Classical Heisenberg spins on the checkerboard lattice, with J₁, J₂ and J₄

The infinite checkerboard lattice consists of the integer points (x, y) with x + y odd, with metric R² = x² + y². Only symmetries that also keep the grid of points with x and y both even count. Each site has a classical unit vector S in three dimensions, and H = Σ J Sᵢ·Sⱼ, counting each pair once, with couplings labelled by symmetry class.

class | R² | example | pairs per site
1 | 2 | (1,0) to (0,1) | 2
2 | 4 | (−1,0) to (1,0) | 1
4 | 10 | (3,0) to (0,1) | 4

Bound the ground-state energy per site, E₀, for (J₁, J₂, J₄) = (8, 4, −1), (−4, 3, 1), (5, 4, 2) and (10, 1, 1).

Decimal bounds are rounded outwards (lower ones down, upper ones up). Gaps come from the printed bounds.

The Luttinger–Tisza method relaxes |S| = 1 on every site to ⟨|S|²⟩ = 1 on average. The energy is then a quadratic form in Fourier modes, so E₀ ≥ min λ(k), where λ is the lowest eigenvalue of Λ = ½ Σ J e^(ik·r), summed over the separations r from one sublattice to another. Here k·r = ux + vy, and the sublattices are those of (0,1) and (1,0). The nonzero upper entries are
Λ₁₁ = J₂ cos 2v
Λ₁₂ = 2J₁ cos u cos v + 2J₄(cos 3u cos v + cos u cos 3v)
Λ₂₂ = J₂ cos 2u

Symmetric points of the zone, with some exact eigenvalues, are:
k₁ = (0°, 0°): J₂ − 2J₁ − 4J₄, 2J₁ + J₂ + 4J₄
k₂ = (90°, 0°): −J₂, J₂
k₃ = (90°, 90°): −J₂ (×2)

For (8, 4, −1), in terms of each class's mean C = ⟨Sᵢ·Sⱼ⟩, the energy per site is E = 16C₁ + 4C₂ − 4C₄ ≥ −24. A squared sum of the spins a, b, c, … of a cluster is never negative, and averaging it over the cluster's symmetry images constrains these means. Brackets give the classes of its pairs. Elaborate squares can do better than simple ones, but are listed only where they match the best bound from λ.
On the square a (0,−1), b (−1,0), c (1,0), d (0,1) [ab, ac, bd, cd in class 1; ad, bc in 2], ⟨|a + b + c + d|²⟩ = 4 + 8C₁ + 4C₂, so L₁ = 1 + 2C₁ + C₂ ≥ 0.
On the 4-site cluster a (0,−1), b (1,0), c (3,0), d (0,1) [ab, bd in 1; ad, bc in 2; ac, cd in 4], L₂ = ⟨|2a + 3b − 2c + 2d|²⟩ = 21 + 24C₁ − 4C₂ − 16C₄ ≥ 0. So E + 41/4 = 5L₁ + (1/4)L₂ ≥ 0.
In floating point, λ = −8, −4, −4 at the symmetric points. The least found is −41/4, at k = (37.8°, 37.8°).
Coplanar spins at azimuth k·r + φ on the site at r (one φ for each sublattice), with k = (37.8°, 37.8°), φ = (0°, 180°), all at polar angle 90° (as whenever none is given), have C = (−0.62434, 0.24869, 0.31381) and E ≤ −10.2499. So −41/4 ≤ E₀ ≤ −10.2499. Relative to the size of the upper bound, the gaps were 134% (bonds) and 0.00098% (squares, at the level of rounding). The lower bound used only ⟨|S|²⟩ = 1, so it holds for every mode. The uniform mode has eigenvalue 16, so at magnetization M, E ≥ −41/4 + (105/4)M², and a field h ≥ 105/2, which adds −hM, saturates the spins.

For (−4, 3, 1), E = −8C₁ + 3C₂ + 4C₄ ≥ −15.
On the sites of L₂, ⟨|a − b + c + d|²⟩ = 4 − 4C₁ + 4C₄, so L₃ = 1 − C₁ + C₄ ≥ 0.
On the sites of L₁, ⟨|b + c − a − d|²⟩ = 4 − 8C₁ + 4C₂, so L₄ = 1 − 2C₁ + C₂ ≥ 0.
On (0,−1), (3,0), (0,1) [ac in 2; ab, bc in 4], L₅ = ⟨|a + b + c|²⟩ = 3 + 2C₂ + 4C₄ ≥ 0. So E + 25/4 = 3L₃ + (5/2)L₄ + (1/4)L₅ ≥ 0.
Here λ = −1, −3, −3 at the symmetric points. The least found is −6.0625, at k = (48.6°, 48.6°). A grid of N steps along each reciprocal period misses at most B(2π/N)²/8, where B sums bounds on Λ's second derivatives in those phases. With B = 20, the grids N = 8, 64, 8192 (refined only where needed, in interval arithmetic) have the least λ = −6, −6.0596, −6.0625, and so prove E₀ ≥ −7.6, −6.084, −6.0626.
Coplanar spins with k = (48.6°, 48.6°), φ = (0°, 0°) have C = (0.43733, −0.12533, −0.54696) and E ≤ −6.0624. So −6.0626 ≤ E₀ ≤ −6.0624. The gaps were 147% (bonds), 3.1% (squares) and 0.0033% (Luttinger–Tisza, all from the grid and rounding).

For (5, 4, 2), E = 10C₁ + 4C₂ + 8C₄ ≥ −22. Better, E + 14 = 4L₁ + 2(1 + C₁) + 8(1 + C₄) ≥ 0.
Here λ = −14, −4, −4 at the symmetric points. The least found is −14, at k₁.
Collinear spins with k = (0°, 0°), φ = (0°, 180°) have C = (−1, 1, −1) and E = −14. So E₀ = −14. The gaps were 57% (bonds) and 0 (squares).

For (10, 1, 1), E = 20C₁ + C₂ + 4C₄ ≥ −25. Better, E + 23 = L₁ + 18(1 + C₁) + 4(1 + C₄) ≥ 0.
Here λ = −23, −1, −1 at the symmetric points. The least found is −23, at k₁.
Collinear spins with k = (0°, 0°), φ = (0°, 180°) have C = (−1, 1, −1) and E = −23. So E₀ = −23. The gaps were 8.7% (bonds) and 0 (squares).